Spin-polarized electrons in the n = 1 Landau level at ν = 1/2 with Coulomb repulsion: bounds in the thermodynamic limit

Spin-polarized electrons are restricted to the n = 1 Landau level of the infinite plane, at filling ν = 1/2. In units of the magnetic length ℓ and e²/ℓ, the potential's Fourier transform is 2πf(q)/q with f = 1, the level's form factor is F(q) exp(−q²/4) with F = 1 − (1/2) q², and a uniform background cancels the q = 0 term. Bound e, the least energy per particle of a translation-invariant state.

Bounds are rounded outwards (lower ones down, upper ones up). Gaps come from the printed numbers.

A full level has the exchange energy −X, with X = ½∫ f F² exp(−q²/2) dq ≈ 0.47000 (rounded up), and uniform Hartree–Fock has e₀ = −νX ≈ −0.2350. Fourier components b_G of the local filling add Σ b_G² U(G)/(2ν), where U is the direct minus the exchange potential. These periodic states (the crystals are triangular), averaged over translations, bound e from above. Each shows its first shells with |b_G| > 0.002, with U at the unrounded G, and r collects the other shells and the rounding.
Stripes of wave number 1.25, G ≈ 1.25, 3.75, 6.25: e₀ + 1·[2·0.318²·(−0.516) + 2·0.106²·(−0.310) + 2·0.064²·(−0.167) + r] ≤ −0.348, with r ≈ −0.0009.
Electron crystal, G ≈ 1.90, 3.30, 5.04: e₀ + 1·[6·0.199²·(−0.442) + 6·0.043²·(−0.355) + 12·0.005²·(−0.214) + r] ≤ −0.344, with r ≈ −0.0003.
Two-electron bubbles, G ≈ 1.35, 2.33, 2.69: e₀ + 1·[6·0.173²·(−0.514) + 6·0.045²·(−0.414) + 6·0.068²·(−0.401) + r] ≤ −0.3533, with r ≈ −0.0099.
Three-electron bubbles, G ≈ 1.10, 1.90, 2.20: e₀ + 1·[6·0.169²·(−0.494) + 6·0.053²·(−0.442) + 6·0.066²·(−0.420) + r] ≤ −0.348, with r ≈ −0.01.

The pair projector on relative angular momentum m has the Fourier transform 4π L_m(q²) exp(−q²/2), with Laguerre's L_m. A positive-definite interaction costs at least its Hartree energy less its self-energy, which for that projector is ν − (−1)^m per particle. Pairs with even m don't occur, so their energies can be changed freely, and the others can be lowered. So add any pair energies w_m with w_m ≤ 0 for odd m and P(q) = f F² + 2q Σ w_m L_m(q²) ≥ 0 for q ≥ 0. Then e ≥ −X − (1/2) Σ_even w_m + (3/2) Σ_odd w_m.
With w₀, …, w₄ = −0.094, 0, −0.091, −0.008, 0.002, Σ w_m L_m(x) = −0.191 + 0.198 x − 0.103 x²/2! + 0.002 x⁴/4!, at x = q². An exact root count shows P ≥ 0, with local minima of 0.00041 at q ≈ 1.44 and 0.0080 at q ≈ 3.12. So e ≥ −0.47 + (−1/2)·(−0.183) + (3/2)·(−0.008) ≥ −0.3905.

The table gives the best such bound, with w_m to six places, as more m are used, so its rows are separate certificates that can beat the more coarsely rounded working above. It also describes the dual optimum (uncertified): the rings where P = 0, which carry all its structure factor, and its pairs per particle in each channel, which would be 1 without correlations.
m ≤ | e ≥ | gap | first rings, q | pairs, m = 1, 3, … | time
0 | −0.4700 | 99% | – | – | 50 ms
2 | −0.4700 | 99% | – | – | 0.1 s
4 | −0.3904 | 31% | 1.45, 3.15 | 0.70, 0 | 0.3 s
6 | −0.3904 | 31% | 1.45, 3.15 | 0.70, 0, 2.94 | 0.3 s
8 | −0.3904 | 31% | 1.44, 3.15 | 0.70, 0, 2.90, 0.43 | 0.3 s
12 | −0.3899 | 31% | 1.42, 2.98, 3.28 | 0.73, 0, 2.71, 0.59 | 0.2 s
20 | −0.3896 | 31% | 1.41, 3.01, 3.49 | 0.75, 0, 2.53, 0.87 | 0.6 s
32 | −0.3896 | 31% | 1.40, 3.01, 3.49 | 0.75, 0, 2.53, 0.87 | 1 s
So −0.3896 ≤ e ≤ −0.3533, with the lower bound from the row m ≤ 20, whose own certificate isn't printed. Gaps are shares of e₀ − (−0.3533) = 0.1183, and include the trial state's error.

Other fillings, with m ≤ 20:
ν | e ≥ | e ≤ | best state tried
1/6 | −0.2883 | −0.2745 | electron crystal
1/4 | −0.3307 | −0.3025 | electron crystal
1/3 | −0.3545 | −0.3164 | electron crystal
2/5 | −0.3691 | −0.3322 | two-electron bubbles